9 to 70 fermions held together by a power-law potential

N identical fermions move in the three-dimensional continuum at zero total momentum, with H = Σpᵢ²/2m + Σv(rᵢⱼ) over all pairs and v(r) = r^(3/2). Units are ħ = m = 1. They have two spin states. Bound the bottom E of the spectrum when these hold 5 + 4, 6 + 5 or 35 + 35 particles.

Bounds are rounded outwards (lower ones down, upper ones up), with each boson energy in the summary rounded up. Gaps come from the printed numbers.

Pairs. At zero total momentum H is the sum over pairs of ap² + v with a = 2/N (Hall–Post), so an even pair is above that operator's lowest even level, and an odd pair above its lowest odd one. Even pairs outnumber odd ones by at most Σ(column − row) over the Young diagram whose columns are the spin populations.
Stars. H is also half the sum, over each choice of a central particle, of the others moving independently around it in ap² + v with a = 1/(N − 1) (Lévy-Leblond). They must fill its levels by Pauli's rule. Let Fₙ be the sum of the lowest n states; labels such as 1p count the levels within a partial wave. A spin state with n particles then contributes [(N − n)Fₙ + nFₙ₋₁]/2.
Upper bounds come from determinants of oscillator orbitals, the lowest being exp(−r²/2s), filled in the order x, y, z, xx, xy, xz, yy, …. With Q quanta, their internal kinetic energy is (Q + (3/2)(N − 1))/2s, and their potential energy is a sum of Talmi integrals Iₖ, the means of v in the densities r²ᵏ exp(−r²/2s). As v is concave in r², any tangent α + λr² lies above it, and that solvable problem bounds E from the same side (envelope theory).

N = 5 + 4. At a = 2/9 the even and odd levels are at least 1.421 and 2.231. The diagram gives −12, so at least 24 of the 36 pairs are odd, and E ≥ 12 × 1.421 + 24 × 2.231 ≥ 70.59. At a = 1/8 the lowest states are at or above 1.110 (1s), 1.743 (1p ×3) and 2.291 (2s), so E ≥ 2 F₅ + 5 F₄ + 2 F₃ = 2 × 8.630 + 5 × 6.339 + 2 × 4.596 ≥ 58.14. The determinant has Q = 8 and ⟨H⟩ = 10/s + (143/16)I₀ + (353/16)I₁ + (17/16)I₂ + (63/16)I₃. At s = 0.292, I₀, I₁, … ≈ 0.8541, 1.281, 1.665, 2.022, so ⟨H⟩ ≈ 34.25 + 45.63 and E ≤ 79.88. The tangent at r = 1.19 has α ≈ 0.32453 and λ ≈ 0.68752, so E ≤ 36α + 20√(18λ) ≤ 82.05.

N = 6 + 5. At a = 2/11 the even and odd levels are at least 1.304 and 2.047. The diagram gives −20, so on average at least 37.5 of the 55 pairs are odd, and E ≥ 17.5 × 1.304 + 37.5 × 2.047 ≥ 99.5. At a = 1/10 the lowest states are at or above 1.009 (1s), 1.584 (1p ×3), 2.082 (2s) and 2.126 (1d ×5), so E ≥ 2.5 F₆ + 6 F₅ + 2.5 F₄ = 2.5 × 9.969 + 6 × 7.843 + 2.5 × 5.761 ≥ 86.3. The determinant has Q = 12 and ⟨H⟩ = 13.5/s + (775/64)I₀ + (525/16)I₁ − (27/32)I₂ + (141/16)I₃ + (135/64)I₄. At s = 0.264, I₀, I₁, … ≈ 0.79188, 1.1878, 1.5442, 1.8751, 2.1876, so ⟨H⟩ ≈ 51.14 + 68.40 and E ≤ 119.6. The tangent at r = 1.18 has α ≈ 0.3205 and λ ≈ 0.6904, so E ≤ 55α + 27√(22λ) ≤ 122.9.

N = 35 + 35. At a = 1/35 the even and odd levels are at least 0.5900 and 0.9262. The diagram gives −1155, so at least 1785 of the 2415 pairs are odd, and E ≥ 630 × 0.5900 + 1785 × 0.9262 ≥ 2024. At a = 1/69 the lowest states are at or above 0.4411 (1s), 0.6924 (1p ×3), 0.9099 (2s), 0.9293 (1d ×5), 1.1347 (2p ×3), 1.1566 (1f ×7), 1.3401 (3s), 1.3538 (2d ×5) and 1.3766 (1g ×9), so E ≥ 35 F₃₅ + 35 F₃₄ = 35 × 40.0735 + 35 × 38.6969 ≥ 2756. The determinant has Q = 210 and ⟨H⟩ ≈ 156.75/s + 12052 s^(3/4). At s = 0.0986, ⟨H⟩ ≈ 1590 + 2121 and E ≤ 3711. The tangent at r = 0.935 has α ≈ 0.2260 and λ ≈ 0.7756, so E ≤ 2415α + 313.5√(140λ) ≤ 3813.

Summary. The first bound puts every pair in the even level. The gap is between the best lower bound and the upper one, relative to the trial state's kinetic energy.
N | no Pauli rule | parity | stars | upper bound | gap
5 + 4 | 51.15 | 70.59 | 58.14 | 79.88 | 27% (parity)
6 + 5 | 71.7 | 99.5 | 86.3 | 119.6 | 39% (parity)
35 + 35 | 1424 | 2024 | 2756 | 3711 | 60% (stars)
Subtracting the energy of a Gaussian state of as many bosons proves that antisymmetry costs at least 70.59 − 51.22 = 19.37 for N = 9, 99.5 − 71.8 = 27.7 for N = 11 and 2756 − 1427 = 1329 for N = 70.